A sum of squares for a multi-spin Ising model in a transverse field on a strip of four triangles

Each site has a spin ½ with Pauli matrices X, Y, Z, and a string is a product of these. Enclose the lowest eigenvalue E₀ of
  (a) H = Z₁Z₂Z₃ + Z₂Z₃Z₄ + Z₃Z₄Z₅ + Z₄Z₅Z₆ − 2X₁ − 2X₂ − 2X₃ − 2X₄ − 2X₅ − 2X₆
  (b) H = −2Z₁Z₂Z₃ − 3Z₂Z₃Z₄ − 3Z₃Z₄Z₅ − 2Z₄Z₅Z₆ − 2X₁ − 2X₂ − 2X₃ − 2X₄ − 2X₅ − 2X₆

Bounds are rounded outwards (lower ones down, upper ones up). Unless stated otherwise, percentages come from the rounded numbers as printed.

(a) Giving each term its own lowest eigenvalue, E₀ ≥ −16. The aim is to write the energy as a constant plus squares A†A, whose means cannot be negative. H is unchanged by the site permutation (1 6)(2 5)(3 4). Average the ground state over the group that this generates, and write ≃ between operators that then have equal means. Then H ≃ 2Z₁Z₂Z₃ + 2Z₂Z₃Z₄ − 4X₁ − 4X₂ − 4X₃. In A†A, two strings with real coefficients leave a cross term only if they commute, and a relative factor i reverses that. Take
  A₁ = 8Z₁Z₂Z₃ − Z₂Z₃Z₄ + X₂ + X₃ − 8iY₁Z₂Z₃
    A₁†A₁ = 131 − 16Z₁Z₄ − 128X₁ + 2X₂X₃ − 16Y₁Y₂Z₃ − 16Y₁Z₂Y₃
  A₂ = 9 + 2Z₁Z₂Z₃ + 2Z₂Z₃Z₄ − 4X₂ − 4X₃ − iY₁Z₂Z₃
    A₂†A₂ = 122 + 36Z₁Z₂Z₃ + 36Z₂Z₃Z₄ − 72X₂ − 72X₃ + 8Z₁Z₄ − 4X₁ + 32X₂X₃ + 8Y₁Y₂Z₃ + 8Y₁Z₂Y₃
Let W = A₁†A₁ + 2A₂†A₂, and compare it with the energy term by term:
operator | coefficient in W | in 36H
Z₁Z₂Z₃ | 2·36 = 72 | 72
Z₂Z₃Z₄ | 2·36 = 72 | 72
X₁ | −128 + 2·(−4) = −136 | −144
X₂ | 2·(−72) = −144 | −144
X₃ | 2·(−72) = −144 | −144
Z₁Z₄ | −16 + 2·8 = 0 | 0
X₂X₃ | 2 + 2·32 = 66 | 0
Y₁Y₂Z₃ | −16 + 2·8 = 0 | 0
Y₁Z₂Y₃ | −16 + 2·8 = 0 | 0
1 | 131 + 2·122 = 375 | 0
So 36H ≃ W − 375 − 8X₁ − 66X₂X₃. As ⟨W⟩ ≥ 0 and no string's mean exceeds 1 in size, E₀ ≥ (−375 − 8 − 66)/36 = −449/36 ≥ −12.4723.

For an upper bound, take these blocks side by side (unnormalized, with Z = 1 on ↑):
  |↑↑⟩ + |↑↓⟩ + |↓↑⟩ + |↓↓⟩ on sites 1 and 2, with ⟨X₁⟩ = ⟨X₂⟩ = 1, ⟨Z₂⟩ = ⟨Z₁Z₂⟩ = 0
  5|↑↑↑⟩ + 6|↑↑↓⟩ + 6|↑↓↑⟩ + 5|↑↓↓⟩ + 6|↓↑↑⟩ + 5|↓↑↓⟩ + 5|↓↓↑⟩ + 6|↓↓↓⟩ on sites 3, 4 and 5, with ⟨X₃⟩ = ⟨X₄⟩ = ⟨X₅⟩ = 60/61, ⟨Z₃⟩ = ⟨Z₃Z₄⟩ = ⟨Z₄Z₅⟩ = 0, ⟨Z₃Z₄Z₅⟩ = −11/61
  |↑⟩ + |↓⟩ on site 6, with ⟨X₆⟩ = 1, ⟨Z₆⟩ = 0
A term's mean is the product of its parts' means in the blocks. This gives ⟨H⟩ = −11/61 − 2 − 2 − 2·(60/61) − 2·(60/61) − 2·(60/61) − 2 = −737/61 ≤ −12.0819.

Hence −12.4723 ≤ E₀ ≤ −12.0819, a gap of 3.2% of the trial energy's depth below the spectrum's mean (at 0). Numerically (uncertified) E₀ ≈ −12.3392, so the upper bound has 66% of the slack. Of the unrounded lower bound's slack in the ground state, in shares rounded to add up, the squares in turn hold 17%, 58%, and the leftover terms 25%.

(b) Term by term, E₀ ≥ −22. Average as before. Then H ≃ −4Z₁Z₂Z₃ − 6Z₂Z₃Z₄ − 4X₁ − 4X₂ − 4X₃. Take
  A₁ = 6 − Z₁Z₂Z₃ − 6X₁ − 2Z₁Z₄ − Z₁Z₂Z₄Z₅
    A₁² = 78 − 12Z₁Z₂Z₃ − 72X₁ − 24Z₁Z₄ − 12Z₁Z₂Z₄Z₅ + 4Z₂Z₃Z₄ + 2Z₃Z₄Z₅ + 4Z₂Z₅ ≃ 78 − 12Z₁Z₂Z₃ − 72X₁ − 24Z₁Z₄ − 12Z₁Z₂Z₄Z₅ + 6Z₂Z₃Z₄ + 4Z₂Z₅
  A₂ = 6Z₂Z₃Z₄ − 3Z₃Z₄Z₅ + 2X₂ − 4X₃ − 2iY₂Z₃Z₄ − 4iZ₂Y₃Z₄ − 3Z₁Z₄
    A₂†A₂ = 94 − 36Z₂Z₅ − 24X₂ − 48X₃ − 36Z₁Z₂Z₃ − 12X₂Z₃Z₄Z₅ + 24Z₂X₃Z₅ + 18Z₁Z₃Z₅ − 24Z₂Z₃Z₄ − 12Z₁X₂Z₄ + 24Z₁X₃Z₄ ≃ 94 − 36Z₂Z₅ − 24X₂ − 48X₃ − 36Z₁Z₂Z₃ − 12Z₂Z₃Z₄X₅ + 24Z₂X₃Z₅ + 18Z₁Z₃Z₅ − 24Z₂Z₃Z₄ − 12Z₁X₂Z₄ + 24Z₁X₃Z₄
  A₃ = 4 − 2Z₂Z₃Z₄ − 2Z₃Z₄Z₅ − Z₄Z₅Z₆ − 3X₄ + Z₂Z₅ + Z₃Z₆
    A₃² = 36 − 20Z₂Z₃Z₄ − 22Z₃Z₄Z₅ − 12Z₄Z₅Z₆ − 24X₄ + 16Z₂Z₅ + 12Z₃Z₆ + 6Z₂Z₃Z₅Z₆ − 6Z₂Z₄Z₆ − 6Z₂X₄Z₅ − 6Z₃X₄Z₆ ≃ 36 − 42Z₂Z₃Z₄ − 12Z₁Z₂Z₃ − 24X₃ + 16Z₂Z₅ + 12Z₁Z₄ + 6Z₁Z₂Z₄Z₅ − 6Z₁Z₃Z₅ − 6Z₂X₃Z₅ − 6Z₁X₃Z₄
  A₄ = 3 − Z₄Z₅Z₆ − 3X₅ − iZ₃Z₄Y₅ − Z₂Z₅
    A₄†A₄ = 21 − 6Z₄Z₅Z₆ − 18X₅ − 6Z₂Z₅ + 2Z₃X₅Z₆ + 2Z₂Z₄Z₆ − 6Z₃Z₄Z₅ + 2Z₂Z₃Z₄X₅ ≃ 21 − 6Z₁Z₂Z₃ − 18X₂ − 6Z₂Z₅ + 2Z₁X₂Z₄ + 2Z₁Z₃Z₅ − 6Z₂Z₃Z₄ + 2Z₂Z₃Z₄X₅
Let W = 2A₁² + A₂†A₂ + 4A₃² + 6A₄†A₄:
operator | in W | in 36H
Z₁Z₂Z₃ | 2·(−12) − 36 + 4·(−12) + 6·(−6) = −144 | −144
Z₂Z₃Z₄ | 2·6 − 24 + 4·(−42) + 6·(−6) = −216 | −216
X₁ | 2·(−72) = −144 | −144
X₂ | −24 + 6·(−18) = −132 | −144
X₃ | −48 + 4·(−24) = −144 | −144
Z₁Z₄ | 2·(−24) + 4·12 = 0 | 0
Z₁Z₂Z₄Z₅ | 2·(−12) + 4·6 = 0 | 0
Z₂Z₅ | 2·4 − 36 + 4·16 + 6·(−6) = 0 | 0
Z₂Z₃Z₄X₅ | −12 + 6·2 = 0 | 0
Z₂X₃Z₅ | 24 + 4·(−6) = 0 | 0
Z₁Z₃Z₅ | 18 + 4·(−6) + 6·2 = 6 | 0
Z₁X₂Z₄ | −12 + 6·2 = 0 | 0
Z₁X₃Z₄ | 24 + 4·(−6) = 0 | 0
1 | 2·78 + 94 + 4·36 + 6·21 = 520 | 0
So 36H ≃ W − 520 − 12X₂ − 6Z₁Z₃Z₅. Thus E₀ ≥ (−520 − 12 − 6)/36 = −269/18 ≥ −14.9445.

For an upper bound, start from the state with X₁ = X₂ = X₃ = X₄ = X₅ = X₆ = 1. With c = cos θ and s = sin θ, U = exp(iθG/2) has U†PU = cP + i·sPG if P anticommutes with G. Apply U in turn for
  G = Z₃Y₄Z₅, c₁ = 15/17, s₁ = 8/17
  G = Y₂Z₃Z₄, c₂ = 15/17, s₂ = 8/17
  G = Y₁Z₂Z₃, c₃ = 12/13, s₃ = 5/13
  G = Z₄Z₅Y₆, c₄ = 12/13, s₄ = 5/13
Only products of the fixed strings have nonzero means in the starting state, so ⟨Z₁Z₂Z₃⟩ = s₃ = 5/13, ⟨Z₂Z₃Z₄⟩ = s₂ = 8/17, ⟨Z₃Z₄Z₅⟩ = s₁ = 8/17, ⟨Z₄Z₅Z₆⟩ = s₄ = 5/13, ⟨X₁⟩ = c₃ = 12/13, ⟨X₂⟩ = c₂c₃ = 180/221, ⟨X₃⟩ = c₁c₂c₃ = 2700/3757, ⟨X₄⟩ = c₁c₂c₄ = 2700/3757, ⟨X₅⟩ = c₁c₄ = 180/221, ⟨X₆⟩ = c₄ = 12/13. This gives ⟨H⟩ = −2·(5/13) − 3·(8/17) − 3·(8/17) − 2·(5/13) − 2·(12/13) − 2·(180/221) − 2·(2700/3757) − 2·(2700/3757) − 2·(180/221) − 2·(12/13) = −4100/289 ≤ −14.1868.

Hence −14.9445 ≤ E₀ ≤ −14.1868, a gap of 5.3% of the trial energy's depth below the spectrum's mean (at 0). Numerically E₀ ≈ −14.4192, so the lower bound has 69% of the slack. The squares hold 20%, 19%, 15%, 7%, and the leftover terms 39%.